Is the CCSD density matrix that of any state? Thiazyl fluoride (FSN) with S–F at 2 Å, (12e, 9o)

The model geometry is Cs, with these bond lengths in Å: N–S 1.45; S–F 1.67. Angle: F–S–N 116°. From there S–F is set to 2 Å, the pieces moving rigidly. H is the Coulomb Hamiltonian of 12 electrons in the 9 natural orbitals of a ¹A′ CASSCF/cc-pVDZ solution, with 10 inner orbitals (9 a′, 1 a″) kept full. This finite model is defined by its integrals in double precision, and its lower bounds say nothing about the continuum.

Orbitals (Cs labels; main atomic weights):
1 (a′): nonbonding; N 2s 63%, N 2p 13%
2 (a″): F 2pπ
3 (a′): σ(S–F); S 3p 44%, F 2p 29%
4 (a′): σ(N–S); N 2p 49%, S 3p 44%
5 (a″): π(N–S); S 3p 50%, N 2p 43%
6 (a′): mixed; N 2p 47%, F 2p 44%
7 (a′): in-plane π*(N–S); S 3p 45%, N 2p 32%
8 (a″): π*(N–S); N 2p 56%, S 3p 41%
9 (a′): σ*(N–S); S 3p 42%, N 2p 27%

The determinant Φ with occupations |222222000⟩ lies at −551.2749 hartree. E is H's lowest singlet eigenvalue, in millihartree (mEh) from there, and −E will be called the correlation energy. Which positivity conditions do the CCSD moments break, and does that take the CCSD energy below E?

Energy bounds are rounded outwards (lower ones down, upper ones up), and the Hartree–Fock, MP2, CCSD and CCSD(T) energies towards E. The bounds' gaps, and the percentages that follow, come from the printed numbers.

⟨H⟩ is linear in the one- and two-electron density matrices (the moments), so its minimum under conditions that every state obeys is a lower bound, here certified in interval arithmetic. The minimizing moments are called the optimum. With annihilators a, occupations n = a†a and their total N, ⟨B†B⟩ ≥ 0 for any linear combination B of monomials aa (D), a†a† (Q) or a†a (G). For aaa (T1) or a†aa (T2), the three-electron terms cancel in ⟨B†B + BB†⟩ ≥ 0. The moments are spin-invariant, and obey the sum rules ⟨X(N − 12)⟩ = ⟨XS_z⟩ = 0 for X = 1 or a†a.

Full CI (1,292 ¹A′ functions) gives a state Ψ with the leading weights |222222000⟩ 0.886, |222220200⟩ 0.028, |222202020⟩ 0.018, |222211110⟩ 0.015, |222112011⟩ 0.0068, |212221110⟩ 0.0043. Ψ proves E ≤ −154.906 and is numerically exact, so a lower bound's gap to that is its own slack. MP2, CCSD (iterated from the CISD amplitudes) and CCSD(T) are floating-point values for the same H, on the restricted Hartree–Fock solution that Φ relaxes to. Its HOMO–LUMO gap is 0.54 hartree. In mEh from Φ, it lies at −8.798, MP2 at −138.376, CCSD at −147.789 and CCSD(T) at −152.701.

The CCSD moments are symmetrized matrix elements between its left (Λ) and right states. They obey the sum rules and give its energy, but since the two states differ, squares need not be positive. Like the optima, they are uncertified. In this selection, n with no arrow counts both spins, and S is an orbital's spin.
rounded mean of | Ψ | CCSD | DQG+T1+T2 | DQG
n₁ | 1.991 | 1.992 | 1.991 | 1.988
n₂ | 1.989 | 1.996 | 1.988 | 1.985
n₃ | 1.976 | 1.980 | 1.975 | 1.968
n₄ | 1.972 | 1.974 | 1.971 | 1.967
n₅ | 1.924 | 1.933 | 1.922 | 1.913
n₆ | 1.906 | 1.923 | 1.905 | 1.893
n₇ | 0.119 | 0.096 | 0.121 | 0.126
n₈ | 0.095 | 0.078 | 0.097 | 0.125
n₉ | 0.029 | 0.027 | 0.030 | 0.034
a†₇↑a†₇↓a₆↓a₆↑ | −0.167 | −0.161 | −0.168 | −0.182
a†₈↑a†₈↓a₅↓a₅↑ | −0.138 | −0.132 | −0.140 | −0.155
a†₉↑a†₉↓a₄↓a₄↑ | −0.053 | −0.053 | −0.054 | −0.064
S₅·S₈ | −0.020 | −0.018 | −0.019 | −0.016
S₆·S₇ | −0.016 | −0.012 | −0.016 | −0.017

An eigenvalue is the least value of a condition's mean square over B with coefficients of norm 1. For the CCSD moments:
condition | eigenvalue | its operator B
D | −0.00017 | 0.70 a₉↓a₈↑ − 0.70 a₉↑a₈↓ + …
Q | −0.00046 | 0.82 a†₅↑a†₅↓ − 0.49 a†₆↑a†₆↓ − 0.14 a†₃↑a†₃↓ + 0.11 a†₈↑a†₈↓ + 0.11 a†₁↑a†₁↓ + …
G | −0.00038 | 0.43 a†₅↑a₈↑ + 0.43 a†₅↓a₈↓ − 0.38 a†₂↑a₈↑ − 0.38 a†₂↓a₈↓ + 0.29 a†₆↑a₇↑ + …
T1 | −0.00028 | 0.72 a₈↑a₇↑a₂↓ − 0.52 a₈↓a₇↑a₂↑ − 0.27 a₈↓a₈↑a₆↑ − 0.21 a₈↑a₇↓a₂↑ + 0.20 a₈↓a₇↑a₅↑ + …
T2 | −0.00053 | 0.34 n₈↑a₅↑ + 0.23 n₅↑a₈↑ − 0.22 a†₅↓a₈↓a₅↑ + 0.20 n₈↓a₅↑ − 0.20 a†₂↓a₅↓a₅↑ + …

CCSD violates D, for example on orbitals 3 [σ(S–F)], 4 [σ(N–S)], 5 [π(N–S)], 8 [π*(N–S)] and 9 [σ*(N–S)]. Take B₁ = a₅↑a₃↑, B₂ = a₅↑a₄↑ and B₃ = a₉↑a₈↑.
rounded mean of | Ψ | CCSD
B₁†B₁ = n₃↑n₅↑ | 0.951445 | 0.957421
B₂†B₂ = n₄↑n₅↑ | 0.950353 | 0.955114
B₃†B₃ = n₈↑n₉↑ | 0.002757 | 0.001623
B₁†B₂ = n₅↑a†₃↑a₄↑ | 0.000416 | −0.000430
B₁†B₃ = a†₃↑a†₅↑a₉↑a₈↑ | −0.018362 | −0.018308
B₂†B₃ = a†₄↑a†₅↑a₉↑a₈↑ | −0.035792 | −0.035260
For B = B₁ + 2B₂ + 50B₃, the last column gives ⟨B†B⟩ = 0.957421 + 4×0.955114 + 2500×0.001623 − 4×0.000430 − 100×0.018308 − 200×0.035260 = −0.049143, against 2.652421 in Ψ.

CCSD violates Q, for example on orbitals 4 [σ(N–S)], 5 [π(N–S)] and 8 [π*(N–S)]. Take B₁ = a†₈↑a†₈↓, B₂ = a†₅↑a†₅↓ and B₃ = a†₄↑a†₄↓.
rounded mean of | Ψ | CCSD
B₁†B₁ = (1−n₈↑)(1−n₈↓) = 1 − n₈↑ − n₈↓ + n₈↑n₈↓ | 0.93222 | 0.94465
B₂†B₂ = (1−n₅↑)(1−n₅↓) = 1 − n₅↑ − n₅↓ + n₅↑n₅↓ | 0.02185 | 0.01851
B₃†B₃ = (1−n₄↑)(1−n₄↓) = 1 − n₄↑ − n₄↓ + n₄↑n₄↓ | 0.00451 | 0.00401
B₁†B₂ = a₈↓a₈↑a†₅↑a†₅↓ = a†₅↑a†₅↓a₈↓a₈↑ | −0.13835 | −0.13248
B₁†B₃ = a₈↓a₈↑a†₄↑a†₄↓ = a†₄↑a†₄↓a₈↓a₈↑ | −0.01064 | −0.01059
B₂†B₃ = a₅↓a₅↑a†₄↑a†₄↓ = a†₄↑a†₄↓a₅↓a₅↑ | 0.00253 | 0.00253
For B = B₁ + 7B₂ − 2B₃, the last column gives ⟨B†B⟩ = 0.94465 + 49×0.01851 + 4×0.00401 − 14×0.13248 + 4×0.01059 − 28×0.00253 = −0.01552, against 0.05573 in Ψ.

CCSD violates T1, for example on orbitals 2 [F 2pπ], 3 [σ(S–F)], 4 [σ(N–S)], 5 [π(N–S)], 6 [mixed], 7 [in-plane π*(N–S)] and 8 [π*(N–S)]. Take B₁ = a₅↑a₃↑a₂↑, B₂ = a₅↑a₄↑a₂↑, B₃ = a₆↑a₅↑a₂↑ and B₄ = a₈↑a₇↑a₂↑ (braces are anticommutators).
rounded mean of | Ψ | CCSD
{B₁†, B₁} = n₂↑n₃↑n₅↑ + (1−n₂↑)(1−n₃↑)(1−n₅↑) = 1 − n₂↑ − n₃↑ − n₅↑ + n₂↑n₃↑ + n₂↑n₅↑ + n₃↑n₅↑ | 0.94656 | 0.95556
{B₂†, B₂} = n₂↑n₄↑n₅↑ + (1−n₂↑)(1−n₄↑)(1−n₅↑) | 0.94494 | 0.95311
{B₃†, B₃} = n₂↑n₅↑n₆↑ + (1−n₂↑)(1−n₅↑)(1−n₆↑) | 0.91627 | 0.92825
{B₄†, B₄} = n₂↑n₇↑n₈↑ + (1−n₂↑)(1−n₇↑)(1−n₈↑) | 0.00636 | 0.00240
{B₁†, B₂} = [n₂↑n₅↑ − (1−n₂↑)(1−n₅↑)]a†₃↑a₄↑ = −(1 − n₂↑ − n₅↑)a†₃↑a₄↑ | 0.00005 | −0.00052
{B₁†, B₃} = −[n₂↑n₅↑ − (1−n₂↑)(1−n₅↑)]a†₃↑a₆↑ = (1 − n₂↑ − n₅↑)a†₃↑a₆↑ | −0.00043 | 0.00011
{B₁†, B₄} = [n₂↑ + (1−n₂↑)]a†₃↑a†₅↑a₈↑a₇↑ = a†₃↑a†₅↑a₈↑a₇↑ | 0.02170 | 0.02102
{B₂†, B₃} = −[n₂↑n₅↑ − (1−n₂↑)(1−n₅↑)]a†₄↑a₆↑ = (1 − n₂↑ − n₅↑)a†₄↑a₆↑ | 0.00007 | −0.00033
{B₂†, B₄} = [n₂↑ + (1−n₂↑)]a†₄↑a†₅↑a₈↑a₇↑ = a†₄↑a†₅↑a₈↑a₇↑ | −0.01337 | −0.01299
{B₃†, B₄} = [n₂↑ + (1−n₂↑)]a†₅↑a†₆↑a₈↑a₇↑ = a†₅↑a†₆↑a₈↑a₇↑ | −0.04636 | −0.04139
For B = 2B₁ − B₂ − 4B₃ − 81B₄, the last column gives ⟨B†B + BB†⟩ = 4×0.95556 + 0.95311 + 16×0.92825 + 6561×0.00240 + 4×0.00052 − 16×0.00011 − 324×0.02102 − 8×0.00033 − 162×0.01299 − 648×0.04139 = −0.36415, against 21.88868 in Ψ.

The lower bounds L are:
conditions | L | gap over −E | seconds
DQ | −828.499 | 435% | 0.9
DQG | −166.567 | 7.5% | 1.3
DQG+T1 | −164.450 | 6.2% | 3.4
DQG+T1+T2 | −155.873 | 0.62% | 29
Each comes with an identity ⟨H⟩ − L = a sum of squares, which holds for any moments that obey the sum rules. Split by condition, the certificates found give, in mEh:
certificate | moments | D | Q | G | T1 | T2 | rounding | ⟨H⟩ − L
DQ | Ψ | 110.066 | 563.526 | – | – | – | 0.001 | 673.593
DQ | CCSD | 108.788 | 571.922 | – | – | – | 0.000 | 680.710
DQG | Ψ | 0.457 | 3.102 | 8.100 | – | – | 0.002 | 11.661
DQG | CCSD | 0.321 | 4.932 | 13.525 | – | – | 0.000 | 18.778
DQG+T1 | Ψ | 0.000 | 2.084 | 5.129 | 2.329 | – | 0.002 | 9.544
DQG+T1 | CCSD | 0.000 | 3.792 | 10.918 | 1.950 | – | 0.001 | 16.661
DQG+T1+T2 | Ψ | 0.000 | 0.021 | 0.202 | 0.000 | 0.742 | 0.002 | 0.967
DQG+T1+T2 | CCSD | 0.000 | 0.955 | 1.300 | 0.000 | 5.829 | 0.000 | 8.084

CCSD is at least 7.117 mEh above E (about 4.6% of −E), although no state has its moments. CCSD(T) is at least 2.205 mEh above E (about 1.4% of −E). MP2 is at least 16.530 mEh above E (about 11% of −E).